Relaxation rate of a facilitated spin chain with a softened constraint

In equilibrium the sites of an infinite chain independently hold 0 or 1, with probabilities 1/2 and 1/2. Site i is redrawn at rate 1 if at least one of the sets {i − 2, i + 1}, {i − 2, i + 2} and {i − 1, i + 1, i + 2} holds only 1's, and at rate 1/10 otherwise. Bound the generator's gap Δ.

All bounds are rounded outwards (lower ones down, upper ones up). The percentage width comes from the printed bounds, as does the percentage after “at least”, which is rounded down.

Minus the generator is H = Σhᵢ, where hᵢ = g(1 − average over site i), and the rate g depends on the context, which is written with a dot for that site. Comparison with independent sites gives Δ ≥ 1/10.

On 2 free sites (in parentheses) between fixed ones, the nonzero blocks of H are
00(00,01,10,11)00 (and 3 more with this spectrum): [[2,−1,−1,0], [−1,2,0,−1], [−1,0,2,−1], [0,−1,−1,2]]/20, eigenvalues 0, 1/10 (×2), 1/5
00(00,01,10,11)11 (and 3 more with this spectrum): [[2,−1,−1,0], [−1,2,0,−1], [−1,0,11,−10], [0,−1,−10,11]]/20, characteristic polynomial x(10x − 1)(200x² − 240x + 31), eigenvalues 0, 1/10, (12 − √82)/20, (12 + √82)/20
01(00,01,10,11)01 (and 1 more with this spectrum): [[11,−10,−1,0], [−10,11,0,−1], [−1,0,11,−10], [0,−1,−10,11]]/20, eigenvalues 0, 1/10, 1, 11/10
01(00,01,10,11)10 (and 3 more with this spectrum): [[11,−10,−1,0], [−10,20,0,−10], [−1,0,11,−10], [0,−10,−10,20]]/20, characteristic polynomial x(x − 1)(20x² − 42x + 13), eigenvalues 0, (21 − √181)/20, 1, (21 + √181)/20
11(00,01,10,11)10 (and 1 more with this spectrum): [[2,−1,−1,0], [−1,2,0,−1], [−1,0,2,−1], [0,−1,−1,2]]/2, eigenvalues 0, 1 (×2), 2

On 3 free sites, the slowest blocks of H are
00(000,001,010,011,100,101,110,111)00: [[3,−1,−1,0,−1,0,0,0], [−1,3,0,−1,0,−1,0,0], [−1,0,3,−1,0,0,−1,0], [0,−1,−1,3,0,0,0,−1], [−1,0,0,0,3,−1,−1,0], [0,−1,0,0,−1,3,0,−1], [0,0,−1,0,−1,0,3,−1], [0,0,0,−1,0,−1,−1,3]]/20, eigenvalues 0, 1/10 (×3), 1/5 (×3), 3/10
00(000,001,010,011,100,101,110,111)01: [[3,−1,−1,0,−1,0,0,0], [−1,3,0,−1,0,−1,0,0], [−1,0,3,−1,0,0,−1,0], [0,−1,−1,3,0,0,0,−1], [−1,0,0,0,12,−10,−1,0], [0,−1,0,0,−10,12,0,−1], [0,0,−1,0,−1,0,12,−10], [0,0,0,−1,0,−1,−10,12]]/20, characteristic polynomial x(10x − 1)²(5x − 1)(200x² − 240x + 31)(200x² − 280x + 57), eigenvalues 0, 1/10 (×2), (12 − √82)/20, 1/5, (14 − √82)/20, …

Upper bounds. A test function Σₓe^(ikx)uₓ gives Δ ≤ f/S, its Dirichlet form over its variance, per site. Below, [w] is 1 where the string w occurs and 0 elsewhere. For u = [0000] at k = 0, f sums probability × rate × |change|² over one direction of each move that contributes: 000(1→0)000 1/128 × 1/20 × 16; 000(1→0)001 1/128 × 1/20 × 9; 000(1→0)01 1/64 × 1/20 × 4; 000(1→0)1 1/32 × 1/20 × 1; 100(1→0)000 1/128 × 1/20 × 9; 100(1→0)001 1/128 × 1/20 × 4; 100(1→0)01 1/64 × 1/20 × 1; 10(1→0)000 1/64 × 1/20 × 4; 10(1→0)001 1/64 × 1/20 × 1; 1(1→0)000 1/32 × 1/20 × 1. S is the Fourier sum of the covariances at all distances. The best few distinct bounds from each length of string, with k the best multiple of π/2 or π/3 for each u:
u | mean | covariance at distance 0, 1, … | k | S | f | Δ ≤
[0] | 1/2 | 1/4 | 0 | 1/4 | 79/640 | 79/160
[00] | 1/4 | 3/16, 1/16 | 0 | 5/16 | 87/640 | 87/200
[10] | 1/4 | 3/16, −1/16 | π | 5/16 | 3/20 | 12/25
[000] | 1/8 | 7/64, 3/64, 1/64 | 0 | 15/64 | 31/640 | 31/150
[010] | 1/8 | 7/64, −1/64, 1/64 | π | 11/64 | 5/64 | 5/11
[0000] | 1/16 | 15/256, 7/256, 3/256, 1/256 | 0 | 37/256 | 33/1280 | 33/185
[00000] | 1/32 | 31/1024, 15/1024, 7/1024, 3/1024, … | 0 | 83/1024 | 89/5120 | 89/415
[000001] | 1/64 | 63/4096, −1/4096, −1/4096, −1/4096, … | 0 | 53/4096 | 13/4096 | 13/53
Optimizing u on 2, 3, 7, 9 sites (2, 4, 64, 256 parameters, 0.6 s) gives Δ ≤ 0.420, 0.170, 0.1536, 0.1535 at k = 0.

Lower bounds. Let εₘ be the least nonzero level of m consecutive terms with the worst fixed boundary. Terms more than 2 apart commute, so their products are ≥ 0, and ‖h‖ ≤ 1. Squaring the block and adding its translates, as Knabe did, then gives Δ ≥ (mεₘ − 2²)/(m − 2), which no length below makes positive. More flexibly, a semidefinite program makes Σᵢⱼhᵢhⱼ/(m − |i − j|) − γΣhᵢ/m + Y⊗1 − 1⊗Y ≥ 0 on the block, where Y acts on the excited states of m − 1 terms, within each class of strings that they connect. Over all translates Y cancels and only distant products are missing, so H² ≥ γH and Δ ≥ γ.
m | largest matrix | εₘ ≥ | that boundary | unknowns in Y | γ | seconds
3 | 8 | 1/10 | 00…00 | 96 | fails (≈ −0.00080) | 0.04
4 | 16 | 1/10 | 00…00 | 448 | 0.128 | 0.2
5 | 32 | 1/10 | 00…00 | 1920 | 0.1513 | 3
6 | 64 | 1/10 | 00…00 | 7936 | 0.1523 | 98
7 | 128 | 0.099999 | 00…00 | – | not run | 0.1
8 | 256 | 0.099999 | 00…00 | – | not run | 0.6

What mattered at m = 5. Each version of that inequality is limited by a worst block state (uncertified), whose products at distance 0, 1, … add up to about the best γ, in units of its energy. With Y = 0 it has 27, 9, 10, 41, 13% of its energy on successive terms, whereas Y forces equal shares.
version | % of its energy in the leading contexts | products by distance | γ
Y = 0 | 01·11: 14, 01·00: 13, 11·10: 13, 11·01: 10, the rest: 50 | 0.5493, −0.1616, −0.3526, 0.0304, 0.0021 | 0.0675
no products beyond distance 2 | 00·00: 12, 01·10: 11, 00·10: 11, 01·00: 10, the rest: 56 | 0.3868, −0.0975, −0.1914 | 0.0978
full | 00·00: 36, 10·00: 13, 00·01: 13, 00·10: 9, the rest: 29 | 0.178, −0.014, −0.026, 0.006, 0.006 | 0.1513

So 0.1523 ≤ Δ ≤ 0.1535, a width of 0.78% of the upper bound. The level ε₈ ≤ 0.100001, with 50, ≈0, ≈0, ≈0, ≈0, ≈0, ≈0, 50% of its energy on successive terms (averaged over its degenerate states), lies at least 34% below Δ: the ends put it inside the bulk gap.